Proving the ground-state spin of a Möbius ladder with 4 rungs as a hopping varies

The eight sites have one orbital each, and the 12 bonds are 1–2–…–8, 1–5, 1–8, 2–6, 3–7 and 4–8. The Hamiltonian is H = −Σ tᵢⱼhᵢⱼ + U Σ nᵢ↑nᵢ↓, where hᵢⱼ = Σσ (c†ᵢσ cⱼσ + h.c.) hops along a bond. The hopping tᵢⱼ is 0.3 on 1–5, 2–6, 3–7 and 4–8, and 1 on the other bonds, with U = 4.

Let H(λ) be this Hamiltonian with the hopping on 1–2, 1–8, 2–3, 3–4, 4–5 and 5–6 multiplied by λ. E(S) is the finite model's lowest energy with six electrons and total spin S. Which spin is lowest at each point of 0.2 ≤ λ ≤ 0.8?

Lower bounds are rounded down, intervals where the spin is proved are rounded inwards, and those that contain a crossing outwards. Percentages come from the printed intervals.

Values on a grid prove nothing in between, but each E is a minimum of functions linear in λ, and so is concave. It therefore lies above the chord through any two lower bounds, between their points, and below the straight line ⟨H(λ)⟩ of any one trial state, whose slope is that state's hopping energy on the scaled bonds per unit λ. The lower bounds below come from verified Cholesky factorizations (the numbers of multiplets are 1176 for S = 0, 1512 for S = 1 and 420 for S = 2; 8.2 s in all), and the lines from the lowest state at each point, rounded upwards.

λ | E(0) ≥ | line above E(0) | E(1) ≥ | line above E(1) | E(2) ≥ | line above E(2) | other spins ≥
0.2 | −2.6560 | −2.2715 − 1.9218λ | −2.6974 | −2.2735 − 2.1188λ | −2.5980 | −2.0538 − 2.7203λ | −2.0778
0.35 | −3.0035 | −2.0721 − 2.6609λ | −3.0581 | −2.1184 − 2.6845λ | −3.0479 | −1.9124 − 3.2438λ | −2.3149
0.37 | −3.0579 | −2.0299 − 2.7778λ | −3.1127 | −2.0866 − 2.7728λ | −3.1133 | −1.8919 − 3.3009λ | −2.3472
0.4 | −3.1459 | −1.8828 − 3.1574λ | −3.1982 | −2.0237 − 2.9358λ | −3.2136 | −1.8603 − 3.383λ | −2.3958
0.5 | −3.5271 | −1.4101 − 4.2338λ | −3.5309 | −1.6822 − 3.6973λ | −3.5648 | −1.7466 − 3.6362λ | −2.5600
0.55 | −3.7469 | −1.2429 − 4.5525λ | −3.7216 | −1.5679 − 3.9156λ | −3.7496 | −1.684 − 3.7554λ | −2.6433
0.6 | −3.9818 | −1.0796 − 4.8368λ | −3.9216 | −1.4744 − 4.0785λ | −3.9403 | −1.6171 − 3.8717λ | −2.7274
0.8 | −5.0395 | −0.5061 − 5.6666λ | −4.7893 | −1.1304 − 4.5734λ | −4.7593 | −1.311 − 4.3101λ | −3.0711

The lines above E(0) from λ = 0.6 and 0.8 meet at λ ≈ 0.69113, at a height of −4.4225. The nearest rival chord, under E(1), is at −4.3170 there and clears both ends too, so S = 0 on that whole interval. Between λ = 0.35 and 0.37, the chord under E(2) minus the line −2.1184 − 2.6845λ above E(1) goes from 0.010075 to −0.001635, which gives S = 1 from 0.35 up to 0.367. Between λ = 0.6 and 0.55, the chord under E(2) minus the line −1.0796 − 4.8368λ above E(0) goes from 0.04138 to −0.00976, which gives S = 0 from 0.6 down to 0.560. The points were chosen one at a time, each near the middle of a long stretch that was still open. Using every interval's chords and the lines from its two ends, they decide this much:

point added | proved | share of the range left open
0.2 and 0.8 | S = 1 on (0.2, 0.222); S = 0 on (0.686, 0.8) | 77%
0.5 | S = 1 on (0.2, 0.252); S = 2 on (0.461, 0.526); S = 0 on (0.634, 0.8) | 53%
0.4 | S = 1 on (0.2, 0.303); S = 2 on (0.383, 0.526); S = 0 on (0.634, 0.8) | 31%
0.6 | S = 1 on (0.2, 0.303); S = 2 on (0.383, 0.541); S = 0 on (0.562, 0.8) | 17%
0.35 | S = 1 on (0.2, 0.366); S = 2 on (0.374, 0.541); S = 0 on (0.562, 0.8) | 4.8%
0.55 | S = 1 on (0.2, 0.366); S = 2 on (0.374, 0.552); S = 0 on (0.554, 0.8) | 1.7%
0.37 | S = 1 on (0.2, 0.3684); S = 2 on (0.3691, 0.5527); S = 0 on (0.5539, 0.8) | 0.32%

The triplet and the quintet cross somewhere in 0.3684 ≤ λ ≤ 0.3691. At λ = 0.37 their lines' slopes are −2.7728 and −3.3009, so raising λ favours the quintet. The quintet and the singlet cross somewhere in 0.5527 ≤ λ ≤ 0.5539. At λ = 0.55 their lines' slopes are −3.7554 and −4.5525, so raising λ favours the singlet.